A trapped particle with a non-parabolic dispersion

(a) A particle in three dimensions has the energy K + r², with ħ = 1 and K = 4p⁴ − p²/2, where p is the size of its momentum. Enclose its lowest level with angular momentum ℓ = 1, written E₀.
(b) As in (a), with K = 4p⁴ − 2p².

Bounds are rounded outwards (lower ones down, upper ones up). Gaps and percentages come from the rounded numbers as printed.

(a) In momentum space the trap acts as the kinetic energy and K as the potential. Renaming p as r gives H = −∇² + V. Here V = 4r⁴ − r²/2. Writing ψ = rYf(r), with Y a spherical harmonic, makes f a radial function in 5 dimensions, with ∇²f = f″ + 4f′/r and weight r⁴.

For real W(r), integrating ‖f′ + Wf‖² by parts gives H = A†A + U, with A = d/dr + W and U = V + div W − W², where div W = W′ + 4W/r (it is enough to treat f that vanish near r = 0). As A†A ≥ 0, E₀ ≥ inf U, and a number lies under U if the difference can be written with no negative term.

With W = ar, U = 4r⁴ − (a² + 1/2)r² + 5a, and inf U is largest near a = 2.65. For W = 5r/2,
  div W = 25/2 and W² = 25r²/4
  U = 4r⁴ − 27r²/4 + 25/2
  U − 77/8 = 4r⁴ − 27r²/4 + 23/8 = 4(r² − 27/32)² + 7/256 ≥ 0
so E₀ ≥ 77/8 = 9.625.

With W = br² + a, U = (4 − b²)r⁴ − (2ab + 1/2)r² + 6br − a² + 4a/r, and inf U is largest near a = 0.914 and b = 1.96. For W = 39r²/20 + 19/20,
  div W = 117r/10 + 19/(5r) and W² = 1521r⁴/400 + 741r²/200 + 361/400
  U = 79r⁴/400 − 841r²/200 + 117r/10 − 361/400 + 19/(5r)
  r(U − 211/20) = 79r⁵/400 − 841r³/200 + 117r²/10 − 4581r/400 + 19/5 = (r − 2)²[(r − 1)²(79r/400 + 37/200) + (r − 133/160)² + 137/15360] + (121/384)(r − 10/11)² ≥ 0
so E₀ ≥ 211/20 = 10.55.

Upper bound. The mean energy of any trial state is at least E₀. The state f = e^(−ar²/2) has ⟨rⁿ⁺²⟩/⟨rⁿ⟩ = (n + 5)/(2a), and kinetic energy 5a/2. So ⟨H⟩ = 5a/2 + 35/a² − 5/(4a), which has a minimum near a = 2.98, and a = 3 gives E₀ ≤ 15/2 + 35/9 − 5/12 = 395/36 < 10.973.

A more flexible state does better. Take f = (1 + 6r²/5)φ with φ = e^(−2r²), so that f′/φ = −24r³/5 − 8r/5. Averaging over the normalized φ², ⟨rⁿ⁺²⟩/⟨rⁿ⟩ = (n + 5)/8, so ⟨r²⟩ = 5/8, ⟨r⁴⟩ = 35/64, ⟨r⁶⟩ = 315/512 and ⟨r⁸⟩ = 3465/4096. Then
  norm = ⟨36r⁴/25 + 12r²/5 + 1⟩ = 63/80 + 3/2 + 1 = 263/80
  kinetic = ⟨576r⁶/25 + 384r⁴/25 + 64r²/25⟩ = 567/40 + 42/5 + 8/5 = 967/40
  potential = ⟨144r⁸/25 + 222r⁶/25 + 14r⁴/5 − r²/2⟩ = 6237/1280 + 6993/1280 + 49/32 − 5/16 = 1479/128
and E₀ ≤ (967/40 + 1479/128)/(263/80) = 22867/2104 < 10.869.

So 10.550 ≤ E₀ ≤ 10.869, a gap of 2.9% of the height above the bottom of the well (10.9). Numerically (uncertified) E₀ ≈ 10.8598. On the same scale the lower bounds 9.625 and 10.550 miss it by 11% and 2.8%, and the upper bounds 10.973 and 10.869 by 1.0% and 0.084%.

(b) Here V = 4r⁴ − 2r².

With W = ar, U = 4r⁴ − (a² + 2)r² + 5a, and inf U is largest near a = 2.47. For W = 5r/2,
  div W = 25/2 and W² = 25r²/4
  U = 4r⁴ − 33r²/4 + 25/2
  U − 41/5 = 4r⁴ − 33r²/4 + 43/10 = 4(r² − 33/32)² + 59/1280 ≥ 0
so E₀ ≥ 41/5 = 8.2.

With W = br² + a, U = (4 − b²)r⁴ − (2ab + 2)r² + 6br − a² + 4a/r, and inf U is largest near a = 0.727 and b = 1.93. For W = 29r²/15 + 7/10,
  div W = 58r/5 + 14/(5r) and W² = 841r⁴/225 + 203r²/75 + 49/100
  U = 59r⁴/225 − 353r²/75 + 58r/5 − 49/100 + 14/(5r)
  r(U − 75/8) = 59r⁵/225 − 353r³/75 + 58r²/5 − 1973r/200 + 14/5 = (r − 3/4)²[(r − 2)²(59r/225 + 212/225) + (1/2)(r − 1853/1200)² + 15997/960000] + 17r²/3600 + r/3840 ≥ 0
so E₀ ≥ 75/8 = 9.375.

Upper bound. The state f = e^(−ar²/2) has ⟨rⁿ⁺²⟩/⟨rⁿ⟩ = (n + 5)/(2a), and kinetic energy 5a/2. So ⟨H⟩ = 5a/2 + 35/a² − 5/a, which has a minimum near a = 2.82, and a = 3 gives E₀ ≤ 15/2 + 35/9 − 5/3 = 175/18 < 9.723.

A more flexible state does better. Take f = (1 + 8r²/5)φ with φ = e^(−2r²), so that f′/φ = −32r³/5 − 4r/5. Averaging over the normalized φ², ⟨rⁿ⁺²⟩/⟨rⁿ⟩ = (n + 5)/8, so ⟨r²⟩ = 5/8, ⟨r⁴⟩ = 35/64, ⟨r⁶⟩ = 315/512 and ⟨r⁸⟩ = 3465/4096. Then
  norm = ⟨64r⁴/25 + 16r²/5 + 1⟩ = 7/5 + 2 + 1 = 22/5
  kinetic = ⟨1024r⁶/25 + 256r⁴/25 + 16r²/25⟩ = 126/5 + 28/5 + 2/5 = 156/5
  potential = ⟨256r⁸/25 + 192r⁶/25 − 12r⁴/5 − 2r²⟩ = 693/80 + 189/40 − 21/16 − 5/4 = 433/40
and E₀ ≤ (156/5 + 433/40)/(22/5) = 1681/176 < 9.552.

So 9.375 ≤ E₀ ≤ 9.552, a gap of 1.8% of the height above the bottom of the well (9.78). Numerically (uncertified) E₀ ≈ 9.5340. On the same scale the lower bounds 8.200 and 9.375 miss it by 14% and 1.6%, and the upper bounds 9.723 and 9.552 by 1.9% and 0.18%.